The Ising ferromagnet in a field on the martini lattice, from its Lee–Yang zeros

The infinite martini lattice has sites A, B, C and D in each cell (r₁,r₂). The bonds are A–B, A–C, A–D(0,−1), B–C, B–D(−1,0), C–D and their translates, where a bare letter means cell 0. Relative to all spins up, each bond of unlike spins has weight u = e^(−2βJ) = 1/2, and each down spin z = e^(−2βh) = 1/2. Bound p = lim (ln Z)/N per site.

Bounds are rounded outwards (lower ones down, upper ones up), and the table's gaps come from the printed numbers.

By Lee and Yang all zeros lie at z = e^(iθ), so p is the mean of g(x) = ½ ln(1/4 + (1/2)x) over x = 2 − 2cos θ in [0, 4], and g's derivatives alternate in sign. The cluster expansion p = Σ bₖzᵏ gives cₖ = ⟨cos kθ⟩ = −k bₖ, and then ⟨x⟩ = 2 − 2c₁, ⟨x²⟩ = 6 − 8c₁ + 2c₂, and so on.

A cell has four sites of coordination 3, six bonds, one triangle and no four-rings. Expanding the density of down spins on Weitz's tree of self-avoiding walks gives:
b₁ = u³, so c₁ = −1/8
b₂ = (3/2)u⁴ − 2u⁶, so c₂ = −1/8
b₃ = (1/4)u³ + (9/4)u⁵ − (33/4)u⁷ + (73/12)u⁹, so c₃ = −301/2048
b₄ = (3/4)u⁴ + (5/2)u⁶ − (99/4)u⁸ + (87/2)u¹⁰ − (89/4)u¹², so c₄ = −431/4096
b₅ = (9/4)u⁵ − (3/2)u⁷ − (241/4)u⁹ + (801/4)u¹¹ − 231u¹³ + (1809/20)u¹⁵, so c₅ ≈ −0.06629
b₆ = (55/8)u⁶ − (111/4)u⁸ − (807/8)u¹⁰ + 719u¹² − (11559/8)u¹⁴ + (4965/4)u¹⁶ − (9451/24)u¹⁸, so c₆ ≈ −0.03180
The next cₖ are about −0.0230, 0.0180, 0.0381, 0.0353, 0.0242, 0.0355, 0.0301, 0.00797.

For k = 0, 1, …, the moments mₖ = ⟨xᵏ⟩ begin 1, 9/4, 27/4, 23085/1024, 162081/2048, 18727281/65536. The means of (4 − x)xᵏ begin 7/4, 9/4, 4563/1024, 22599/2048, 2019087/65536. These means, and the rules and series below, use the unrounded cₖ.

A Gauss, Radau or Lobatto rule replaces the spectrum by a few weighted nodes with the same moments up to order K, fixing none, one or both ends of x's range as nodes. The others are the roots of a polynomial that is orthogonal under the weight which vanishes at those ends. The rule integrates a Hermite interpolant of g, whose remainder has one sign, so rules with a node at 0 give lower bounds and the others upper bounds.
K = 1: Lobatto gives (7/16) g(0) + (9/16) g(4) ≈ −0.3033 + 0.2281, so p ≥ −0.076.
   Gauss gives g(9/4), so p ≤ 0.160.
K = 2: Radau gives (1/4) g(0) + (3/4) g(3) ≈ −0.1733 + 0.2099, so p ≥ 0.036.
   Radau gives (49/76) g(9/7) + (27/76) g(4) ≈ −0.0365 + 0.1440, so p ≤ 0.108.
K = 3: Lobatto gives (415/2704) g(0) + 0.5626 g(507/256) + 0.28397 g(4) ≈ −0.1064 + 0.0606 + 0.1151, so p ≥ 0.069.
   Gauss, from the roots of 256x² − 1116x + 783, gives 0.4730 g(0.8787) + 0.5270 g(3.481) ≈ −0.0880 + 0.1814, so p ≤ 0.094.
K = 4: Radau, from the roots of 7424x² − 37248x + 37359, gives (407/4151) g(0) + 0.4566 g(1.386) + 0.445341 g(3.63156) ≈ −0.0680 − 0.0134 + 0.1615, so p ≥ 0.0801.
   Radau, from the roots of 106240x² − 360576x + 193077, gives 0.36720 g(0.66626) + 0.41332 g(2.7277) + 0.21948 g(4) ≈ −0.0990 + 0.0989 + 0.0890, so p ≤ 0.0889.
K = 5: Lobatto, from the roots of 457664x² − 1854816x + 1428885, gives 0.06414 g(0) + 0.383724 g(1.03435) + 0.36213 g(3.0184) + 0.1900 g(4) ≈ −0.04446 − 0.05085 + 0.10228 + 0.07704, so p ≥ 0.0840.
   Gauss, from the roots of 416768x³ − 2679552x² + 4662864x − 1800063, gives 0.2944 g(0.5390) + 0.34468 g(2.1323) + 0.36092 g(3.7581) ≈ −0.09640 + 0.04734 + 0.13637, so p ≤ 0.0874.

Gaps are relative to the last row's midpoint, p ≈ 0.0864, and some odd K are skipped.
K | p ≥ | p ≤ | gap/p
6 | 0.0854 | 0.0868 | 1.6%
7 | 0.08602 | 0.08653 | 0.59%
8 | 0.08624 | 0.08645 | 0.24%
10 | 0.086368 | 0.086402 | 0.039%
12 | 0.0863891 | 0.0863946 | 0.0064%
14 | 0.08639254 | 0.08639346 | 0.0011%
These rules and 14 exact moments took 0.4 s. Up to K = 1 the lower rules don't beat the trivial p ≥ 0. The cluster expansion begins 1/16 + 1/64 + 301/49152 + 431/262144 ≈ 0.08589. Over a range of z, K = 8 gives:
z | p ≥ | p ≤
1/10 | 0.013176 | 0.013177
1/4 | 0.036038 | 0.036040
1/2 | 0.08624 | 0.08645
3/4 | 0.1573 | 0.1622
9/10 | 0.204 | 0.225

The magnetization is M = ⟨(3/4)/(1/4 + (1/2)x)⟩. That function's derivatives have the opposite signs, so the K = 14 rules swap sides and give 0.757507 ≤ M ≤ 0.757533. Using only |cₖ| ≤ 1 beyond order 14 would leave a gap of 7.7×10⁻⁶ in p, 8.4 times the one in the row K = 14.